Conditions for an energy difference from 2-RDM bounds: 6 electrons in 5 orbitals of the molecule CN(O)Cl

The molecule CH₄ClNO (SMILES CN(O)Cl). Bond lengths in Å: C–N 1.45; N–Cl 1.79. We keep 6 electrons in 5 localized RHF/6-31G orbitals, and freeze the other 36. Filled in the mean field: 1 = σ(C–N), 2 = σ(N–Cl), 3 = p(Cl). Empty: 4 = σ*(N–Cl), 5 = σ*(C–N).

H = Σ h_pq E_pq + ½ Σ (pq|rs)(E_pq E_rs − δ_qr E_ps), where E_pq = a_p†a_q + b_p†b_q, and a and b annihilate up and down electrons. Our bounds are for this finite model, defined by these rounded integrals, with h_pq = h_qp, (pq|rs) = (qp|rs) = (rs|pq) and all others zero. Repulsion integrals under 5 were replaced by their mean field. All energies are in millihartree.
h11 = −3047, h22 = −2958, h33 = −2293, h44 = −2352, h55 = −1845, h12 = −212, h13 = 35, h14 = −85, h15 = 303, h23 = 16, h24 = −144, h25 = 6, h35 = −6, h45 = 66
(11|11) = 769, (11|22) = 430, (11|33) = 246, (11|44) = 463, (11|55) = 666, (22|22) = 583, (22|33) = 411, (22|44) = 536, (22|55) = 384, (33|33) = 529, (33|44) = 381, (33|55) = 229, (44|44) = 546, (44|55) = 415, (55|55) = 646
(12|12) = 26, (14|14) = 30, (15|15) = 165, (23|23) = 22, (24|24) = 159, (25|25) = 15, (34|34) = 17, (45|45) = 22
(11|12) = 7, (11|13) = 6, (11|15) = −80, (11|23) = −10, (11|24) = 150, (11|25) = −25, (11|35) = 7, (11|45) = 11, (22|12) = 40, (22|13) = −6, (22|14) = 30, (22|15) = −92, (22|24) = 40, (22|25) = 5, (22|45) = −6, (33|12) = 15, (33|14) = 17, (33|15) = −25, (33|24) = −94, (33|25) = 10, (33|35) = −8, (33|45) = −12, (44|12) = 27, (44|14) = 19, (44|15) = −117, (44|24) = 80, (44|25) = 8, (44|45) = 6, (55|13) = 6, (55|14) = −6, (55|15) = −17, (55|23) = −7, (55|24) = 129, (55|25) = −23, (55|35) = 8, (55|45) = 14
(12|14) = 26, (12|15) = −18, (12|24) = 10, (12|25) = −11, (12|45) = −18, (14|25) = −14, (14|45) = −22, (15|24) = −63, (15|25) = −14, (15|45) = −9, (23|34) = −18, (24|25) = −5, (24|35) = 5, (24|45) = 14, (25|45) = 14

Let Δ be the energy of the lowest triplet with 6 electrons less that of the lowest singlet with 6, which is a spin gap within these orbitals. The difference of two lower bounds only estimates Δ. A rigorous window takes each lower bound against the other state's upper bound, so its width is the sum of the two gaps. Which conditions narrow it? The variational 2-RDM (two-electron reduced density matrix) lower bound, or bootstrap, is a semidefinite program. Its unknowns are the one- and two-body moments (expectation values), and it minimizes ⟨H⟩ under conditions that the true state meets. The moments that it finds, the minimizer, need not be those of any state. They can be taken real, and averaged over spin rotations. For an open shell, averaging over rotations makes the program smaller but the bound weaker. We start with the sum rules ⟨N⟩ = 6, ⟨E_pq N⟩ = 6⟨E_pq⟩ and ⟨S²⟩ = 0 for the singlet, or ⟨N⟩ = 6, ⟨E_pq N⟩ = 6⟨E_pq⟩ and ⟨S²⟩ = 2 for the triplet, and with ⟨O†O⟩ ≥ 0 for every O that removes two electrons (the P condition), adds two (Q) or moves one (G). At each step we try further conditions, going on to larger ones, up to a limit, if none gains much. We shortlist them by their results, and from that list keep for both states the cheapest that narrows the window at least nine tenths as much as the best. Where a cost differs between the states we give the larger.

For orbital 1, say, α1 = a1†a1, β1 = b1†b1, α1′ = 1 − α1, n1 = E11, m1 = 2 − n1, q1 = n1 − 1, S1 is its spin, and z1, s1 and d1 project on zero, single and double occupation. Numbers are computed in floating point unless they are called proved. Proved bounds are rounded outwards. Unproved energies and gains can be off by 1 in their last digit, as we round them so that they add up. Working uses the printed numbers, an expectation value given without working uses the unrounded moments, and a 0 may be a small number rounded.

The upper bounds come from trial states. Their main configurations are given as the number of electrons in each orbital, with their weights rounded down.
With 6 electrons, the lowest singlet eigenvector is at −10503.873, with 22200 97.3%, 20220 1.6%, 02202 0.61%, 11211 0.26%, 11202 0.02%, 22020 0.02%.
With 6 electrons, the lowest triplet eigenvector is at −10242.764, with 22110 90.9%, 21120 4.7%, 22101 1.6%, 12111 0.64%, 02112 0.60%, 12210 0.55%.
They put Δ at 261.109.

Step 1. P, Q and G leave gaps of 1.222 and 6.908. So the difference of the two lower bounds has an error of −5.686, and the window on Δ has width 8.130.

We look at the singlet. We show a few of the moments, rounded, in units of 10⁻⁴. We mostly pick ones that differ a lot from the trial state's, or that a test below depends on.
moment | meaning | trial state | minimizer
z1 | σ(C–N) empty | 65 | 73
m1m2 | holes in σ(C–N) times holes in σ(N–Cl) | 38 | 84
m1n4 | holes in σ(C–N) times electrons in σ*(N–Cl) | 46 | 105
n4n5 | electrons in σ*(N–Cl) times electrons in σ*(C–N) | 34 | 96
E51² | a pair from σ(C–N) to σ*(C–N) | −1578 | −1639
E21E54 | electrons from σ(C–N) to σ(N–Cl) and from σ*(N–Cl) to σ*(C–N) | 167 | 215
E41E52 | electrons from σ(C–N) to σ*(N–Cl) and from σ(N–Cl) to σ*(C–N) | −109 | 50
Against the trial state, the minimizer changes the terms of H that move no electrons by +1.48. Among the others, it saves most on moving a pair from σ(C–N) to σ*(C–N) (−1.00), then two electrons from σ(C–N) and σ(N–Cl) to σ*(N–Cl) and σ*(C–N) (−0.94), then a pair from σ(N–Cl) to σ*(N–Cl) (−0.76).
With K = n4 + n5 electrons excited, ⟨K(K − 1)⟩/⟨K⟩ would be 1 for double excitations alone. It is 1.02 in the trial state and 1.26 in the minimizer, whose excitations come in larger bunches.

To find the numbered tests, we scan thousands of simple inequalities at the minimizer, and pick a few that it breaks, favouring short ones with a large estimated gain.

Erdahl's T2 condition is ⟨O†O + OO†⟩ ≥ 0 for any sum O of products of a creator followed by two annihilators. The three-body terms cancel.
(1) This tests the amplitude for moving two electrons from σ(C–N) and σ*(N–Cl) to σ(N–Cl) and σ*(C–N) with the T2 operators u = b1†a1a5, v = b1†a2a4 and w = b2†a1a4, writing (u,v) for ⟨u†v + vu†⟩.
(u,u) = ⟨α1β1′α5 + α1′β1α5′⟩ = ⟨½ m1 − z1 + ⅔ S1·S5⟩ = ½(170) − 73 + ⅔(−16) ≈ 1.3
(v,v) = ⟨β1′α2α4 + β1α2′α4′⟩ = ⟨½ m2 − ¼ m1m2 + ¼ m1n4 − ¼ m2n4 + ⅓ S1·S2 + ⅓ S1·S4 + ⅓ S2·S4⟩ = ½(379) − ¼(84) + ¼(105) − ¼(731) + ⅓(−14) + ⅓(11) + ⅓(−16) ≈ 5.7
(w,w) = ⟨α1β2′α4 + α1′β2α4′⟩ = ⟨½ m1 − ¼ m1m2 − ¼ m1n4 + ¼ m2n4 + ⅓ S1·S2 + ⅓ S1·S4 + ⅓ S2·S4⟩ = ½(170) − ¼(84) − ¼(105) + ¼(731) + ⅓(−14) + ⅓(11) + ⅓(−16) ≈ 214
(u,v) = ⟨a1†a5†a4a2⟩ = ⟨⅙ E12E54 − ⅙ E52E14⟩ = ⅙(22) − ⅙(17) ≈ 0.8
(u,w) = ⟨−a5†b2†b1a4⟩ = ⟨−⅓ E21E54 − ⅙ E51E24⟩ = −⅓(215) − ⅙(−204) ≈ −38
(v,w) = ⟨−a2†b2†b1a1⟩ = ⟨−½ E21²⟩ = −½(44) = −22
For O = 6u + 2v + w, (O,O) = 36(1.3) + 4(5.7) + 214 + 24(0.8) + 12(−38) + 4(−22) ≈ −241, which is impossible. The trial state gives 100. Mixing in 241/341 ≈ 71% of the trial state would repair it, so alone it can close at most that much of the gap.

We look at the triplet.
moment | meaning | trial state | minimizer
q3 | excess electrons in p(Cl) | 108 | 407
q4 | excess electrons in σ*(N–Cl) | 320 | 42
m1n5 | holes in σ(C–N) times electrons in σ*(C–N) | 338 | 606
S1·S4 | spin correlation of σ(C–N) and σ*(N–Cl) | 29 | 91
E51² | a pair from σ(C–N) to σ*(C–N) | −1578 | −2164
Against the trial state, the minimizer changes the terms of H that move no electrons by +6.17. Among the others, it saves most on moving a pair from σ(C–N) to σ*(C–N) (−9.67).

(2) An odd number of electrons in σ(C–N), p(Cl) and σ*(C–N) leaves a net spin. With Y = m1 − q3 − n5 and T = S1 − S3 + S5, Y + 2Tz is odd, so its square is at least 1, and averaging over rotations gives 3Y² + 4T² ≥ 3.
⟨Y²⟩ = ⟨1 + m1 + n5 + 2 z1 − s3 + 2 d5 − 2 m1q3 − 2 m1n5 + 2 q3n5⟩ = 10000 + 399 + 531 + 2(123) − 9593 + 2(146) − 2(78) − 2(606) + 2(11) = 529
⟨T²⟩ = ⟨¾ s1 + ¾ s3 + ¾ s5 − 2 S1·S3 + 2 S1·S5 − 2 S3·S5⟩ = ¾(153) + ¾(9593) + ¾(239) − 2(70) + 2(−42) − 2(114) ≈ 7037
⟨3Y² + 4T² − 3⟩ = 3(529) + 4(7037) − 30000 = −265, which is impossible. The trial state gives 835.

(3) The spin of σ*(N–Cl) can couple to σ(C–N) only while that holds one electron, and S1·S4 is −¾ in a singlet and ¼ in a triplet. So S1·S4 ≤ ¼ s1.
⟨¼ s1 − S1·S4⟩ = ¼(153) − 91 ≈ −53, which is impossible. The trial state gives 3.9.

T2′ extends T2 by letting each of its two squares add its own single annihilators, on any of the same orbitals, to O. Braces limit O to some orbitals. Three sets in braces give the orbitals for each of O's three factors. Doublet or quartet limits O to that spin. We can ask that a few orbitals have a positive reduced density matrix, with only the electron numbers and spins that the other orbitals can complete. Its higher moments are new unknowns, shared with any other condition on those orbitals.
A condition's cost is its number of Lagrange multipliers: one for an equation or inequality, and r(r + 1)/2 for each spin block with r rows, which makes 1000 for P, Q and G. Its gain is the rise in the bound when we add it and solve again.
To search for good orbitals for a type of condition, we estimate the gains of many choices for one state, solve with up to three of the most promising, and list the best for that state. Other candidates may just take the orbitals of a numbered test. In all we solve with 19 conditions, and list 11.
condition | cost | singlet's gain | triplet's gain | error | width
(1) alone | 1 | 0.272 | 0.000 | −5.958 | 7.858
(3) alone | 1 | 0.062 | 1.248 | −4.500 | 6.820
(1) with any coefficients | 6 | 0.301 | 0.000 | −5.987 | 7.829
density matrix of {1,4} | 15 | 0.089 | 1.287 | −4.488 | 6.754
(2) for every choice of orbitals | 30 | 0.000 | 0.087 | −5.599 | 8.043
T2 on {1,4} | 39 | 0.027 | 0.633 | −5.080 | 7.470
quartet T2 on {1,2,4,5}†{1,5}{2,5} | 78 | 0.533 | 0.000 | −6.219 | 7.597
quartet T2 on {1,2,4,5}†{1,5}{4,5} | 78 | 0.443 | 0.020 | −6.109 | 7.667
density matrix of {1,3,5} | 91 | 0.059 | 2.962 | −2.783 | 5.109
T2 on {1,3,4}†{1}{4,5} | 99 | 0.032 | 3.368 | −2.350 | 4.730
T2′ on {3}†{1,5}{1,3,5} | 111 | 0.005 | 1.822 | −3.869 | 6.303
We keep T2 on {1,3,4}†{1}{4,5}, and the gaps become 1.190 and 3.540.

Step 2. The triplet has the larger gap.
moment | meaning | trial state | minimizer
q3 | excess electrons in p(Cl) | 108 | 366
q4 | excess electrons in σ*(N–Cl) | 320 | 140
s3 | p(Cl) singly occupied | 9891 | 9633
S3·S5 | spin correlation of p(Cl) and σ*(C–N) | 39 | 85
E51² | a pair from σ(C–N) to σ*(C–N) | −1578 | −1701

T1 is like T2, but for products of three annihilators. The negative eigenvalues of the whole T1 matrix, over spin orbitals, add up to −340 in those units, with most weight on products of the orbitals 135 (26%), 145 (16%), 244 (16%) and 245 (10%). Those of T2 add up to −981, led by 4†15 (9%), 5†45 (8%), 5†35 (8%) and 3†15 (7%).

(4) X = m2 − q4, or 3 less the electrons in σ(N–Cl) and σ*(N–Cl), takes integer values, so X² ≥ X.
⟨X⟩ = ⟨m2 − q4⟩ = 626 − 140 = 486
⟨X²⟩ = ⟨1 + m2 + 2 z2 − s4 − 2 m2q4⟩ = 10000 + 626 + 2(16) − 9237 − 2(504) = 413
⟨½X(X − 1)⟩ = ½(413) − ½(486) = −36.5, which is impossible. The trial state gives 3.9.

(5) The spin of p(Cl) can couple to σ*(C–N) only while that holds one electron. So S3·S5 ≤ ¼ s5.
⟨¼ s5 − S3·S5⟩ = ¼(292) − 85 = −12, which is impossible. The trial state gives 22.9. So alone it can close at most 12/34.9 ≈ 34% of the gap.

We solve with 19 conditions, and list 9.
condition | cost | singlet's gain | triplet's gain | error | width
(4) alone | 1 | 0.000 | 0.172 | −2.178 | 4.558
(5) alone | 1 | 0.000 | 0.042 | −2.308 | 4.688
density matrix of {2,4} | 15 | 0.002 | 0.172 | −2.180 | 4.556
(5) for every choice of orbitals | 20 | 0.062 | 0.042 | −2.370 | 4.626
T2 on {1,3} | 39 | 0.005 | 0.000 | −2.355 | 4.725
T2′ on {1,2} | 81 | 0.000 | 0.000 | −2.350 | 4.730
T1 on {1,3,4,5} | 220 | 0.194 | 1.256 | −1.288 | 3.280
T2 on {2,3,4}†{1,5}{4,5} | 276 | 0.259 | 0.484 | −2.125 | 3.987
T1 on {1,4}{1,5}{2,3,4,5} | 281 | 0.759 | 1.743 | −1.366 | 2.228
We keep T1 on {1,4}{1,5}{2,3,4,5}, and the gaps become 0.431 and 1.797.

Step 3. The triplet has the larger gap.
moment | meaning | trial state | minimizer
q3 | excess electrons in p(Cl) | 108 | 192
s3 | p(Cl) singly occupied | 9891 | 9808
E42² | a pair from σ(N–Cl) to σ*(N–Cl) | −21 | −71
E21q3 | an electron from σ(C–N) to σ(N–Cl), times excess electrons in p(Cl) | 54 | 101
E51E42 | electrons from σ(C–N) to σ*(C–N) and from σ(N–Cl) to σ*(N–Cl) | 269 | 371

(6) This tests the amplitude for moving an electron from σ(C–N) to σ(N–Cl) with the T2 operators u = b2†a3b3, v = b1†a3b3 and w = b4†a3b3.
(u,u) = ⟨β2′α3β3 + β2α3′β3′⟩ = ⟨½ − ½ q3 − ½ s3 + ½ m2q3⟩ = 42
(v,v) = ⟨β1′α3β3 + β1α3′β3′⟩ = ⟨½ − ½ q3 − ½ s3 + ½ m1q3⟩ = 55
(w,w) = ⟨α3β3β4′ + α3′β3′β4⟩ = ⟨½ − ½ s3 − ½ q3q4⟩ = 115
(u,v) = ⟨b2†b1 − b2†b1α3 − b2†b1β3⟩ = ⟨−½ E21q3⟩ = −50
(u,w) = ⟨b4†b2 − b4†b2α3 − b4†b2β3⟩ = ⟨−½ E42q3⟩ = −10
(v,w) = ⟨b4†b1 − b4†b1α3 − b4†b1β3⟩ = ⟨−½ E41q3⟩ = −9
For O = 7u + 6v + w, (O,O) = 49(42) + 36(55) + 115 + 84(−50) + 14(−10) + 12(−9) = −295, which is impossible. The trial state gives 145.

We solve with 16 conditions, and list 9.
condition | cost | singlet's gain | triplet's gain | error | width
T2 on {1,2,4}†{3}{3} | 6 | 0.000 | 0.007 | −1.359 | 2.221
(6) with any coefficients | 6 | 0.000 | 0.007 | −1.359 | 2.221
T2′ on {1,2} | 81 | 0.000 | 0.000 | −1.366 | 2.228
density matrices of {1,2,3} and {1,4,5} | 182 | 0.130 | 0.468 | −1.028 | 1.630
T1 on {1,2,4,5} | 220 | 0.132 | 0.368 | −1.130 | 1.728
density matrices of {1,2,3}, {1,2,4} and {1,4,5} | 273 | 0.193 | 0.904 | −0.655 | 1.131
T2′ on {2,4,5}†{1}{1,4,5} | 297 | 0.000 | 0.045 | −1.321 | 2.183
quartet T2 on {1,2,3,4,5}†{1,4,5}{2,4,5} | 465 | 0.297 | 0.024 | −1.639 | 1.907
T2′ on {1,2,4,5}†{1,5}{4,5} | 744 | 0.107 | 0.157 | −1.316 | 1.964
We keep the density matrices of {1,2,3}, {1,2,4} and {1,4,5}, and the gaps become 0.238 and 0.893.

Step 4. The triplet has the larger gap.
moment | meaning | trial state | minimizer
q3 | excess electrons in p(Cl) | 108 | 137
q4 | excess electrons in σ*(N–Cl) | 320 | 298
s3 | p(Cl) singly occupied | 9891 | 9861
E21 | an electron from σ(C–N) to σ(N–Cl) | 92 | 107
E51E42 | electrons from σ(C–N) to σ*(C–N) and from σ(N–Cl) to σ*(N–Cl) | 269 | 349

We solve with 16 conditions, and list 8.
condition | cost | singlet's gain | triplet's gain | error | width
quartet T2 on {1,4,5}†{1,4,5}{2,4,5} | 171 | 0.039 | 0.005 | −0.689 | 1.087
T2 on {1,2,3} | 423 | 0.000 | 0.000 | −0.655 | 1.131
T2′ on {3,4}†{4,5}{1,3,5} | 520 | 0.000 | 0.030 | −0.625 | 1.101
T2′ on {1,3,5} | 606 | 0.000 | 0.002 | −0.653 | 1.129
T2 on {2,3,4}†{4,5}{1,3,5} | 681 | 0.006 | 0.036 | −0.625 | 1.089
all of T1 | 875 | 0.121 | 0.463 | −0.313 | 0.547
quartet T2 | 1275 | 0.152 | 0.051 | −0.756 | 0.928
T2 on {1,2,3,4,5}†{1,5}{2,4,5} | 1865 | 0.112 | 0.125 | −0.642 | 0.894
We keep all of T1, and the gaps become 0.117 and 0.430.

For comparison, P, Q and G would leave 0.156 and 0.713 with all of T1 at a cost of 875, or 0.002 and 0.395 with all of T2′ at a cost of 10455.

For the member of the multiplet with Sz = S, which S₊ annihilates, instead of the average over rotations, P, Q and G alone would cost 2795 and leave an energy gap of 0.054 for the triplet.

For the conditions that we kept, the Lagrange multipliers write H as a constant plus terms with nonnegative expectation values (a sum-of-squares certificate, too long to print). Rounding them and the trial states, checking in exact arithmetic and rounding the result outwards proves −10503.990 ≤ E(singlet) ≤ −10503.872 and −10243.194 ≤ E(triplet) ≤ −10242.763.
So 260.678 ≤ Δ ≤ 261.227.